Energy bounds for the spin-½ Heisenberg chain with bonds from the substitution A → AABB, B → AA

An infinite chain has spins Sₙ of length ½ (ħ = 1). A bond of type A adds Sₙ·Sₙ₊₁ to H, and one of type B adds −2 Sₙ·Sₙ₊₁. The letters are those of the infinite word that A → AABB, B → AA generates. Bound the ground-state energy per site, e.

Bounds are rounded outwards (lower ones down, upper ones up). Gaps come from the printed bounds.

The word begins AABBAABBAAAAAABBAABBAAAA. The letter counts transform by [[2, 2], [2, 0]], with leading eigenvalue 1 + √5, so A and B have frequencies (−1 + √5)/2 and (3 − √5)/2. Counting longer words in the substituted ones gives theirs likewise. Share each term equally among the windows of three spins that hold it. H is the sum of the windows' operators, so e is at least the mean of their lowest levels.

bonds | frequency | operator | lowest level
AA | (−5 + 3√5)/4 | 0.5 S₁·S₂ + 0.5 S₂·S₃ | −0.5
AB | (3 − √5)/4 | 0.5 S₁·S₂ − S₂·S₃ | (1 − 2√7)/8 ≈ −0.5364
BA | (3 − √5)/4 | −S₁·S₂ + 0.5 S₂·S₃ | (1 − 2√7)/8 ≈ −0.5364
BB | (3 − √5)/4 | −S₁·S₂ − S₂·S₃ | −0.5

So e ≥ −0.5140.

On four spins equal shares give −0.5063. Shares may depend on the word, if they still add up along the chain. These optimized and rounded ones do better:

bonds | frequency | operator | lowest level
AAA | −2 + √5 | 0.25 S₁·S₂ + 0.5 S₂·S₃ + 0.25 S₃·S₄ | −0.5
AAB | (3 − √5)/4 | 0.25 S₁·S₂ + 0.75 S₂·S₃ − 2 S₃·S₄ | −0.9630
ABB | (3 − √5)/4 | 0 | 0
BAA | (3 − √5)/4 | −2 S₁·S₂ + 0.75 S₂·S₃ + 0.25 S₃·S₄ | −0.9630
BBA | (3 − √5)/4 | 0 | 0

So e ≥ −0.4859.

On five spins equal shares give −0.4894. These optimized and rounded ones do better:

bonds | frequency | operator | lowest level
AAAA | (−6 + 3√5)/4 | 0.2 S₁·S₂ + 0.3 S₂·S₃ + 0.3 S₃·S₄ + 0.2 S₄·S₅ | −0.4692
AAAB | (−2 + √5)/4 | 0.2 S₁·S₂ + 0.5 S₂·S₃ + 0.8 S₃·S₄ − 2 S₄·S₅ | −1.1843
AABB | (3 − √5)/4 | 0 | 0
ABBA | (3 − √5)/4 | 0 | 0
BAAA | (−2 + √5)/4 | −2 S₁·S₂ + 0.8 S₂·S₃ + 0.5 S₃·S₄ + 0.2 S₄·S₅ | −1.1843
BAAB | (5 − 2√5)/4 | −2 S₁·S₂ + S₂·S₃ + S₃·S₄ − 2 S₄·S₅ | −(1 + √41)/4 ≈ −1.8508
BBAA | (3 − √5)/4 | 0 | 0

So e ≥ −0.4672.

From above, cut the chain into blocks in symmetrized ground states, so that cut bonds average to zero. For example, open blocks have ground energies −0.750 for A, −0.500 for B, −1.616 for AAA, −1.432 for AAB and −1.545 for ABB. Optimized cuts give e ≤ −0.327 for blocks of up to 2 spins, −0.390 for 4, −0.406 for 6, −0.421 for 8, −0.426 for 10, −0.433 for 12 and −0.436 for 14. With up to six, the main blocks are BBAAA (35% of the spins), AABBA (35%) and BBAAB (11%). After 6 substitutions A and B become blocks of 1344 and 832 spins that tile the chain with the frequencies of A and B. On them, matrix-product states of bond dimension 16 have energies of at most −611.27 and −378.26, so the mean energy over the mean length gives e ≤ −0.4547.

In the optimized lower bounds below, each window may pass to the next any operator on their common spins, which can beat the shares printed above. A gap is the distance to −0.4547, as a fraction of |e| ≈ 0.4547.

spins | words | equal shares | gap | optimized | gap | time
3 | 4 | −0.5140 | 13% | −0.5140 | 13% | 0.1 s
4 | 5 | −0.5063 | 11% | −0.485 | 6.7% | 0.2 s
5 | 7 | −0.4894 | 7.6% | −0.467 | 2.7% | 0.5 s
6 | 9 | −0.485 | 6.7% | −0.4622 | 1.6% | 1 s
7 | 11 | −0.480 | 5.6% | −0.4593 | 1.0% | 2 s
8 | 12 | −0.476 | 4.7% | −0.4566 | 0.42% | 7 s

Hence −0.4566 ≤ e ≤ −0.4547. The lower bound comes from the optimized windows of eight spins in this table, by a separate certificate that is not printed.